Seven strictly correlated electrons in a harmonic wire

On a continuous line, ρ is the density of oscillator levels of unit length, occupied by 2 in n = 0, 1 in n = 1, 2 in n = 2, 1 in n = 3 and 1 in n = 4. Pairs at distance d repel with w = 1/d − 1/√(d² + 16). V is the least mean repulsion of any plan, a joint distribution of the seven positions with density ρ.

Bounds on the repulsion are rounded outwards (lower ones down, upper ones up). Gaps come from the printed numbers.

Let N(x) be the mean number to the left of x. For falling, convex w, Seidl's plan is optimal (Colombo, De Pascale and Di Marino): draw t uniformly from (0, 1), and put the electrons where N(x) = t, t + 1, t + 2, t + 3, t + 4, t + 5 and t + 6. It keeps the count in every interval as steady as whole numbers allow. Here the electrons' territories meet at x = −1.77, −0.98, −0.27, 0.27, 0.98 and 1.77.

To bound its energy, cut t into K equal slices. Since w is convex, a pair's mean repulsion in a slice is at least w at its mean distance (Jensen), and at most the chord of w there, drawn across all distances that the positions' ranges allow (w at the least, if they are unbounded). For K = 5, with the chords from unrounded positions:
t | ranges of the positions | mean positions | repulsion ≥ | ≤
0 to 0.2 | −∞ to −2.61, −1.77 to −1.60, −0.98 to −0.83, −0.27 to −0.16, 0.27 to 0.39, 0.98 to 1.13, 1.77 to 1.94 | −2.90, −1.68, −0.91, −0.22, 0.33, 1.06, 1.85 | 10.44 | 11.37
0.2 to 0.4 | −2.61 to −2.33, −1.60 to −1.44, −0.83 to −0.68, −0.16 to −0.05, 0.39 to 0.53, 1.13 to 1.28, 1.94 to 2.12 | −2.46, −1.52, −0.75, −0.11, 0.46, 1.21, 2.03 | 10.81 | 11.25
0.4 to 0.6 | −2.33 to −2.12, −1.44 to −1.28, −0.68 to −0.53, −0.05 to 0.05, 0.53 to 0.68, 1.28 to 1.44, 2.12 to 2.33 | −2.223, −1.362, −0.603, 0.000, 0.603, 1.362, 2.223 | 10.89 | 11.32
0.6 to 0.8 | −2.12 to −1.94, −1.28 to −1.13, −0.53 to −0.39, 0.05 to 0.16, 0.68 to 0.83, 1.44 to 1.60, 2.33 to 2.61 | −2.03, −1.21, −0.46, 0.11, 0.75, 1.52, 2.46 | 10.81 | 11.25
0.8 to 1 | −1.94 to −1.77, −1.13 to −0.98, −0.39 to −0.27, 0.16 to 0.27, 0.83 to 0.98, 1.60 to 1.77, 2.61 to ∞ | −1.85, −1.06, −0.33, 0.22, 0.91, 1.68, 2.90 | 10.44 | 11.37

Averaging over the slices, with the last upper bound standing for V in gap/V:
K | V ≥ | V ≤ | gap/V | time
1 | 10.5 | no bound | – | 0.05 s
2 | 10.6 | 15.1 | 42% | 0.07 s
5 | 10.678 | 11.312 | 5.9% | 0.2 s
20 | 10.695 | 10.745 | 0.47% | 0.7 s
100 | 10.6973 | 10.7010 | 0.035% | 3 s
500 | 10.69755 | 10.69792 | 0.0035% | 16 s

The dual certificate is the Kantorovich potential u, whose slope at x is the leftward force from the other electrons when one is at x. With u(−∞) = 0, uncertified and from unrounded positions:
x | ρ | N(x) | the others | u′ | u
−3 | 0.21 | 0.055 | −1.7, −0.9, −0.2, 0.3, 1.0, 1.8 | 1.05 | 1.23
−2.5 | 0.69 | 0.268 | −1.5, −0.8, −0.1, 0.4, 1.2, 2.0 | 1.73 | 1.92
−2 | 1.1 | 0.732 | −1.2, −0.4, 0.1, 0.8, 1.5, 2.5 | 2.27 | 2.93
−1.5 | 1.3 | 1.324 | −2.4, −0.7, −0.1, 0.5, 1.2, 2.1 | 1.42 | 3.92
−1 | 1.3 | 1.977 | −1.8, −0.3, 0.3, 1.0, 1.7, 3.2 | 1.34 | 4.58
−0.5 | 1.4 | 2.643 | −2.1, −1.3, 0.1, 0.7, 1.5, 2.4 | 1.87 | 5.29
0 | 1.9 | 3.500 | −2.2, −1.4, −0.6, 0.6, 1.4, 2.2 | 0.00 | 6.00
0.5 | 1.4 | 4.357 | −2.4, −1.5, −0.7, −0.1, 1.3, 2.1 | −1.87 | 5.29
1 | 1.3 | 5.023 | −3.2, −1.7, −1.0, −0.3, 0.3, 1.8 | −1.34 | 4.58
1.5 | 1.3 | 5.676 | −2.1, −1.2, −0.5, 0.1, 0.7, 2.4 | −1.42 | 3.92
2 | 1.1 | 6.268 | −2.5, −1.5, −0.8, −0.1, 0.4, 1.2 | −2.27 | 2.93
2.5 | 0.69 | 6.732 | −2.0, −1.2, −0.4, 0.1, 0.8, 1.5 | −1.73 | 1.92
3 | 0.21 | 6.945 | −1.8, −1.0, −0.3, 0.2, 0.9, 1.7 | −1.05 | 1.23